Is there a bond in the 2sσg state of He₂³⁺?

An electron in ℝ³ has H = −½Δ − 2/r_A − 2/r_B in atomic units, with A and B fixed R apart. In ξ = (r_A+r_B)/R and η = (r_B−r_A)/R, the level that becomes 2s in the united atom, 2sσg, has axial angular momentum m = 0, one node in ξ and no node in η. With its energy E(R), does W = E + 4/R have a well, or dip under its limit at infinite R?

Bounds are rounded outwards (lower ones down, upper ones up), with distances after "good to" rounded up. The percentage and the limit on t come from the printed numbers, and are rounded down.

At large R, 2sσg becomes the symmetric pair of n = 2 parabolic states with n₁ = 1, n₂ = 0, at −1/2. There W ≈ −1/2 + 2/R + 3/R² − 3/R³ (uncertified), which repels at long range through the charges 2 and 1 of the fragments.

With E = −2p²/R², 2r_Ar_B(H−E) is the sum of X = −∂(ξ²−1)∂ + p²(ξ²−1) − 4Rξ on ξ > 1 and Y = −∂(1−η²)∂ + p²(1−η²) on |η| < 1. X's second eigenvalue α and Y's lowest β grow with p and cancel at the level, so 2sσg lies above a trial energy exactly when α + β > 0 there. On Laguerre and Legendre series, X and Y are diagonal plus a sum of squares. Dropping the squares beyond a cut gives exact floors under α and β, and zeroing the coefficients beyond it gives ceilings. At R = 45.9, cuts at N Laguerre and L Legendre terms of the right parity give:
N | L | W ≥ | W ≤ | above −1/2?
3 | 3 | −0.7135 | −0.3306 | undecided
3 | 4 | −0.6137 | −0.4024 | undecided
3 | 5 | −0.5207 | −0.4381 | undecided
3 | 6 | −0.4709 | −0.4511 | yes
3 | 7 | −0.4576 | −0.4544 | yes
3 | 8 | −0.4554 | −0.4549 | yes

By the virial theorem the product RE falls as R grows, with slope −⟨−½Δ⟩. So a floor under E at R keeps W ≥ −1/2 inwards as far as (RE + 4)/(−1/2). From R = 50:
E(50) ≥ −0.539, so RW ≥ 50×(−0.539) + 4 = −22.95, good to 45.9.
E(45.9) ≥ −0.543, so RW ≥ 45.9×(−0.543) + 4 = −20.9237, good to 41.9.
E(41.9) ≥ −0.547, so RW ≥ 41.9×(−0.547) + 4 = −18.9193, good to 37.9.
E(37.9) ≥ −0.551, so RW ≥ 37.9×(−0.551) + 4 = −16.8829, good to 33.8.
E(33.8) ≥ −0.557, so RW ≥ 33.8×(−0.557) + 4 = −14.8266, good to 29.7.
E(29.7) ≥ −0.565, so RW ≥ 29.7×(−0.565) + 4 = −12.7805, good to 25.6.
E(25.6) ≥ −0.574, so RW ≥ 25.6×(−0.574) + 4 = −10.6944, good to 21.4.
E(21.4) ≥ −0.588, so RW ≥ 21.4×(−0.588) + 4 = −8.5832, good to 17.2.
E(17.2) ≥ −0.607, so RW ≥ 17.2×(−0.607) + 4 = −6.4404, good to 12.9.
E(12.9) ≥ −0.639, so RW ≥ 12.9×(−0.639) + 4 = −4.2431, good to 8.5.
E(8.5) ≥ −0.701, so RW ≥ 8.5×(−0.701) + 4 = −1.9585, good to 4.
E(4) ≥ −0.888, so RW ≥ 4×(−0.888) + 4 = 0.448, which isn't negative.
These 12 steps (30 ms) prove W ≥ −1/2 for all R ≤ 50. They exclude neither a well above −1/2 nor one beyond 50. The 2/R alone would allow steps of 2/(1/2) ≈ 4; the first is 4.1, and the shortest but the last 4.

At R = 45.9, E ≤ −0.54218 lies at least 0.0421 under −1/2, which is at least 48.3% of the repulsion 4/45.9. Multiplying both charges by t and dividing R by t multiplies E by t² and the repulsion by t³, so 2sσg would dip under its limit for t < 0.483.